Bounds on the lowest ²Σ⁺ and ⁴Σ⁺ levels of three electrons on three charges 3/2 (line with spacings R and 3R/2, R = 1 bohr)

Three electrons move in the continuum around fixed point charges: X(1), X(2) and X(3) lie on a line in that order, with spacings R and 3R/2, where R = 1. In atomic units Ĥ = h₁ + h₂ + h₃ + 1/r₁₂ + 1/r₁₃ + 1/r₂₃, with h = −∇²/2 − (3/2)/r_X(1) − (3/2)/r_X(2) − (3/2)/r_X(3). Energies omit the Coulomb energy among the centres, (9/4)/1 + (9/4)/1.5 + (9/4)/2.5 = 4.65. The point group is C∞v, of whose rotations about the z axis only multiples of 45° are used to sort the states. In each of the sectors ²Σ⁺ (totally symmetric) and ⁴Σ⁺, the levels are E₀ ≤ E₁ ≤ …, with each multiplet counted once. Enclose E₀.

Bounds are rounded outwards (lower ones and ρ down, upper ones up). Percentage gaps come from the printed numbers.

The simplest bound unites the centres. With the hydrogen-like g_A = −∇²/2 − 4.5/r_A, h = (1/3)g_X(1) + (1/3)g_X(2) + (1/3)g_X(3), so dropping the repulsion and filling each g's shells gives at least −22.78125 for doublets (1s² 2s) and −15.1875 for quartets (1s 2s 2p). The states of h below −0.48 are counted by the eigenvalues above 1 of its Birman–Schwinger kernel. Expanding that in 1518 Sturmians, with a bound on the rest, shows that eigenvalue number 31 is at most 0.966, so there are only 30: 10×σ + 6×π + 3×δ + φ. Gaussian orbitals |i⟩ approximate those, and 5×σ + 3×π + δ more allow for correlation. Bounds on their residuals prove h ≥ Σ eᵢ|i⟩⟨i| − 0.48(1 − P), where P projects on all 43. These are the main ones used below, with their radius about the centre of charge, their mean inverse distance from each kind of centre (which shows where they sit) and their e:

orbital | √⟨r²⟩ | ⟨1/r_X(1)⟩ | ⟨1/r_X(2)⟩ | ⟨1/r_X(3)⟩ | e
1σ | 1.02 | 1.26 | 1.61 | 0.64 | −3.647
2σ | 1.50 | 0.85 | 0.77 | 1.32 | −2.666
3σ | 1.81 | 0.93 | 1.01 | 0.79 | −1.815
1π | 1.82 | 0.61 | 0.71 | 0.52 | −1.707
4σ | 2.5 | 0.55 | 0.53 | 0.48 | −1.321
5σ | 3.3 | 0.39 | 0.39 | 0.47 | −1.080
1δ | 3.0 | 0.38 | 0.41 | 0.36 | −0.960
6σ | 4.0 | 0.37 | 0.42 | 0.33 | −0.850
1φ | 4.6 | 0.25 | 0.26 | 0.24 | −0.592

Without repulsion a configuration has its bare energy, the sum of its e. Bazley's projection restores part of the repulsion: by Cauchy–Schwarz, 1/r₁₂ is at least the operator that is (Q r₁₂ Q)⁻¹ on a set Q of orbital pairs and 0 elsewhere. One use of it is to split Ĥ into pairs, as half the sum of hᵢ + hⱼ + 2/rᵢⱼ. Each term is then above −5.265 (³Σ⁺) as a triplet and −5.590 (¹Σ⁺) as a singlet. That gives (3/4)(−5.265 − 5.590) ≥ −8.142 for doublets, which have on average 3/2 pairs of each kind, and (3/2)(−5.265) ≥ −7.898 for quartets, whose three pairs are all triplets. With the three projected repulsions kept together, a state with an electron outside P is only known to lie above the other two electrons' bound plus that electron's −0.48. That is a ceiling on the bounds, at −6.359 − 0.48 = −6.839 for doublets and −5.770 − 0.48 = −6.250 for quartets. With all pairs in Q, the sectors with the lowest bounds are:

sector | lowest configuration | bare | configurations | E₀ ≥
²Σ⁺ | (1σ)² 2σ | −3.647 − 3.647 − 2.666 = −9.960 | 2990 | −7.851
²Π | (1σ)² 1π | −3.647 − 3.647 − 1.707 = −9.001 | 4382 | −7.034
²Δ | (1σ)² 1δ | −3.647 − 3.647 − 0.960 = −8.254 | 3284 | ceiling
²Φ | (1σ)² 1φ | −3.647 − 3.647 − 0.592 = −7.886 | 2238 | ceiling
²Σ⁻ | 1σ (1π)² | −3.647 − 1.707 − 1.707 = −7.061 | 1870 | ceiling
⁴Σ⁺ | 1σ 2σ 3σ | −3.647 − 2.666 − 1.815 = −8.128 | 1265 | −6.570
⁴Π | 1σ 2σ 1π | −3.647 − 2.666 − 1.707 = −8.020 | 2070 | −6.497
⁴Δ | 1σ 2σ 1δ | −3.647 − 2.666 − 0.960 = −7.273 | 1523 | ceiling
⁴Σ⁻ | 1σ (1π)² | −3.647 − 1.707 − 1.707 = −7.061 | 1020 | ceiling
⁴Φ | 1σ 2σ 1φ | −3.647 − 2.666 − 0.592 = −6.905 | 1030 | ceiling

The next bare energies in ²Σ⁺ are (1σ)² 3σ at −9.109, 1σ (2σ)² at −8.979 and (1σ)² 4σ at −8.615. The next bare energies in ⁴Σ⁺ are 1σ 2σ 4σ at −7.634, 1σ 2σ 5σ at −7.393 and 1σ 2σ 6σ at −7.163. With Q limited to pairs of the lowest orbitals (37 s in all), the ceiling and the first two levels' bounds are:

orbitals | ²Σ⁺ ceiling | E₀ ≥ | E₁ ≥ | ⁴Σ⁺ ceiling | E₀ ≥ | E₁ ≥
2 | −6.938 | −8.274 | −8.024 | −6.296 | −7.632 | −7.138
3 | −6.914 | −7.984 | −7.756 | −6.274 | −7.116 | −6.875
5 | −6.907 | −7.978 | −7.749 | −6.274 | −7.116 | −6.875
8 | −6.899 | −7.962 | −7.500 | −6.272 | −6.873 | −6.663
13 | −6.894 | −7.947 | −7.265 | −6.267 | −6.641 | −6.638
18 | −6.889 | −7.939 | −7.210 | −6.265 | −6.633 | −6.389
30 | −6.885 | −7.932 | −7.202 | −6.263 | −6.626 | −6.341
36 | −6.874 | −7.902 | −7.169 | −6.258 | −6.599 | −6.323
43 | −6.839 | −7.851 | −7.127 | −6.250 | −6.570 | −6.310

For a normalized ψ of K symmetrized correlated Gaussians, λ = ⟨Ĥ⟩ is an upper bound and r = (Ĥ − λ)ψ is the residual. If λ < ρ ≤ E₁, then (Ĥ − E₀)(Ĥ − ρ) ≥ 0, which gives Temple's E₀ ≥ λ − ‖r‖²/(ρ − λ). Even with half its kinetic energy, h is certified to stay above −5.1. So with T the electrons' kinetic energy and any s > 0, Ĥ + c ≥ (T + s)/2 for c = 15.3 + s/2. Dividing the product by Ĥ + c discounts the residual's short wavelengths, and gives the weighted bound E₀ ≥ λ − μ(ρ + c)/(ρ − λ) for a certified μ ≥ 2⟨r|(T + s)⁻¹|r⟩. Both norms are rounded up far enough to cover the rounding of λ.

²Σ⁺ has ρ = −7.127, s = 5 and c = 17.8:

K | λ | ‖r‖² | μ | Temple's bound | weighted bound | seconds
4 | −7.606 | 6.14 | 0.223 | −20.5 | −12.575 | 0.3
8 | −7.684 | 4.15 | 0.112 | −15.14 | −9.831 | 0.7
16 | −7.743 | 3.87 | 0.0662 | −14.03 | −8.891 | 1.4
32 | −7.770 | 2.40 | 0.0259 | −11.51 | −8.200 | 2.8
64 | −7.781 | 1.46 | 0.00861 | −10.02 | −7.922 | 11
128 | −7.7850 | 0.792 | 0.00226 | −8.99 | −7.8217 | 38
256 | −7.78585 | 0.395 | 0.000530 | −8.386 | −7.79444 | 140

In the last row ρ − λ = 0.65885, so the weighted bound subtracts 0.000530·10.673/0.65885 ≤ 0.00859.

⁴Σ⁺ has ρ = −6.31, s = 5 and c = 17.8:

K | λ | ‖r‖² | μ | Temple's bound | weighted bound | seconds
4 | −6.245 | 4.47 | 0.171 | no bound | no bound | 0.3
8 | −6.423 | 4.79 | 0.150 | −48.9 | −21.676 | 0.7
16 | −6.497 | 3.45 | 0.0720 | −25.0 | −10.921 | 1.4
32 | −6.530 | 2.32 | 0.0286 | −17.1 | −8.024 | 3.8
64 | −6.544 | 1.56 | 0.00988 | −13.22 | −7.030 | 11
128 | −6.548 | 0.831 | 0.00248 | −10.04 | −6.668 | 38
256 | −6.5491 | 0.431 | 0.000541 | −8.36 | −6.5751 | 130

In the last row ρ − λ = 0.2391, so the weighted bound subtracts 0.000541·11.49/0.2391 ≤ 0.0260.

Here are the lower bounds together. In brackets is each one's gap to the best upper bound, relative to the ionization energy (the ion's ground energy, from a separate trial function, less this level's upper bound: −6.318 + 7.785 = 1.467 for ²Σ⁺) and the mean electron repulsion (1.446 for ⁴Σ⁺).

method | ²Σ⁺ | ⁴Σ⁺
united centres | −22.782 (1022%) | −15.188 (597%)
bare | −9.960 (148%) | −8.128 (109%)
pairs | −8.142 (24%) | −7.898 (93%)
Bazley, 43 orbitals | −7.851 (4.4%) | −6.570 (1.4%)
Temple | −8.386 (41%) | −8.36 (125%)
weighted | −7.79444 (0.59%) | −6.5751 (1.8%)
E₀ ∈ | [−7.79444, −7.78585] | [−6.570, −6.5491]

⁴Σ⁺ − ²Σ⁺ is in [1.21585, 1.24534], and the first row whose bound on ⁴Σ⁺ proves that order is "Bazley, 43 orbitals". Adding 4.65 for the centres puts ²Σ⁺ above −3.145, at least 0.230 above separated centres with one 1s electron on a charge 3/2, one 1s electron on another charge 3/2 and one 1s electron on another charge 3/2 (−9/8 − 9/8 − 9/8 = −3.375). Adding 4.65 for the centres puts ⁴Σ⁺ above −1.920, at least 1.455 above separated centres with one 1s electron on a charge 3/2, one 1s electron on another charge 3/2 and one 1s electron on another charge 3/2. The lowest doublet is ²Σ⁺, as the same methods give ²Π ≥ −7.034 and at least −6.839 in every other sector. The lowest quartet is ⁴Σ⁺, as the same methods give ⁴Π ≥ −6.497 and at least −6.250 in every other sector. The last trial functions have these means, which are not bounds (Σ runs over the electrons or their pairs, and equivalent centres are averaged):

state | kinetic energy | r₁₂ | Σ1/rᵢⱼ | Σ1/r_X(1) | Σ1/r_X(2) | Σ1/r_X(3)
²Σ⁺ | 4.133 | 1.96 | 1.974 | 3.137 | 3.484 | 2.640
⁴Σ⁺ | 4.503 | 2.54 | 1.446 | 2.732 | 3.063 | 2.536